Closed-form bounds for a C₂₃H₁₇ radical with four hexagons in the Hubbard model

The molecule is C₂₃H₁₇, with the SMILES C=Cc1cccc([CH]c2ccc3c(ccc4ccccc43)c2)c1. Its 23 carbons, numbered in that order, have one π orbital each, and the 26 bonds are 1–2–…–21, 3–23, 7–23, 9–22, 12–21, 13–22 and 16–21. The Hamiltonian is H = −t Σ hᵢⱼ + U Σ nᵢ↑nᵢ↓, where hᵢⱼ = Σσ (c†ᵢσ cⱼσ + h.c.) hops along a bond. Here t = 1 and U = 8, so energies are in units of t.

We bracket E₀, the lowest energy of this finite lattice model with 23 π electrons, from the bond graph and its spectrum. Working figures are rounded, while bounds come from interval arithmetic.

Bounds are rounded outwards (lower ones down, upper ones up), and working figures to the nearest. Gaps and percentages come from the printed bounds, and a percentage after “at least” is rounded down.

The graph is bipartite, with the 12 atoms 2, 4, 6, 8, 10, 12, 14, 16, 18, 20, 22 and 23 on one sublattice and 11 on the other, so by Lieb's theorem the ground state has spin 1/2. Its adjacency matrix A has one zero eigenvalue, and the others are ±x, where y = x² solves y¹¹ − 26y¹⁰ + 289y⁹ − … − 259 = 0. So x = 2.455889, 2.241916, 2.009466, 1.654503, 1.492781, 1.362288, 1.165893, 1.106671, 0.828128, 0.667759 and 0.605917. Dropping the repulsion gives E₀ ≥ −2Σx ≥ −31.183.

At half filling the repulsion equals 4Σ(nᵢ − 1)². Give each atom all of its repulsion and half of each hop. Its d neighbours act as one orbital with hopping √d/2, so that star's lowest energy is 2 − √(4 + d). With one of degree 1, 15 of degree 2 and seven of degree 3, E₀ ≥ −0.2361 − 15×0.4495 − 7×0.6458 = −11.4992.

Langer and Mattis's bound splits H − 46 by spin, into two copies of Tσ + 2Σsᵢ(nᵢσ − ½), where Tσ is one spin's hopping and sᵢ = 2nᵢ,−σ − 1 = ±1 is conserved. With s the diagonal matrix of those signs, each is at least −½tr√(A² + 4 − 2(As + sA)). Changing sign on one sublattice reverses only the last term, so by concavity it can be dropped:
E₀ ≥ 46 − tr√(A² + 4) ≈ 46 − 2(3.1672 + 3.0044 + 2.8351 + 2.5956 + 2.4957 + 2.4199 + 2.3150 + 2.2858 + 2.1647 + 2.1085 + 2.0898) − 2 = −10.9634, and the certified bound is E₀ ≥ −10.964.

For upper bounds, let the two spins fill the negative levels of −A with opposite staggered potentials ±Δ. At Δ = 3.7, with ω = √(x² + Δ²), each eigenvalue ±x contributes −x²/ω to the hopping energy and Δ/ω to the total staggered moment.

x | eigenvalues | ω | x²/ω | Δ/ω
2.455889 | 2 | 4.44088 | 1.35815 | 0.83317
2.241916 | 2 | 4.32622 | 1.16180 | 0.85525
2.009466 | 2 | 4.21046 | 0.95903 | 0.87876
1.654503 | 2 | 4.05307 | 0.67538 | 0.91289
1.492781 | 2 | 3.98979 | 0.55852 | 0.92737
1.362288 | 2 | 3.94282 | 0.47069 | 0.93841
1.165893 | 2 | 3.87934 | 0.35040 | 0.95377
1.106671 | 2 | 3.86196 | 0.31712 | 0.95806
0.828128 | 2 | 3.79154 | 0.18088 | 0.97586
0.667759 | 2 | 3.75977 | 0.11860 | 0.98410
0.605917 | 2 | 3.74928 | 0.09792 | 0.98686
0.000000 | 1 | 3.70000 | 0.00000 | 1.00000

The hopping energy is −12.49698, and the moment per atom is m = 0.930826. Each atom's double occupancy is (1 − mᵢ²)/4, and uneven moments only lower the total, so this spin-density wave's repulsion is at most 46(1 − m²) ≈ 6.14390, and E₀ ≤ −6.353. A self-consistent unrestricted determinant reaches −6.363, with |n↑ − n↓| = 0.97 (1), 0.94 (2, 4, 5, 6, 8, 10, 11, 14, 15, 17, 18, 19, 20, 22, 23) and 0.91 (3, 7, 9, 12, 13, 16, 21) on the atoms in brackets.

A product of singlets puts the six-electron ground state on the hexagons {3, 4, 5, 6, 7, 23}, {9, 10, 11, 12, 13, 22} and {16, 17, 18, 19, 20, 21} (at most −2.0481 each) and the two-electron one on 1–2 and 14–15 (4 − √20 = −0.4721 each), and leaves one electron on atom 8. The other six bonds average to zero, so E₀ ≤ −7.088.

With the product of singlets, −10.964 ≤ E₀ ≤ −7.088, a gap of 55% of that state's binding energy from separate atoms. A matrix-product state of bond dimension 200 reaches −8.238, so at least 29% of that gap is on the upper side. The ground state is also a trial state at any other U′, with energy E₀ + (U′ − 8)D, where D = Σ⟨nᵢ↑nᵢ↓⟩. Langer and Mattis's bound is −16.938 at U′ = 4 and −5.398 at U′ = 18.5, so (−5.398 + 8.238)/10.5 ≤ D ≤ (−8.238 + 16.938)/4. The mean double occupancy D/23 therefore lies between 0.011 and 0.095.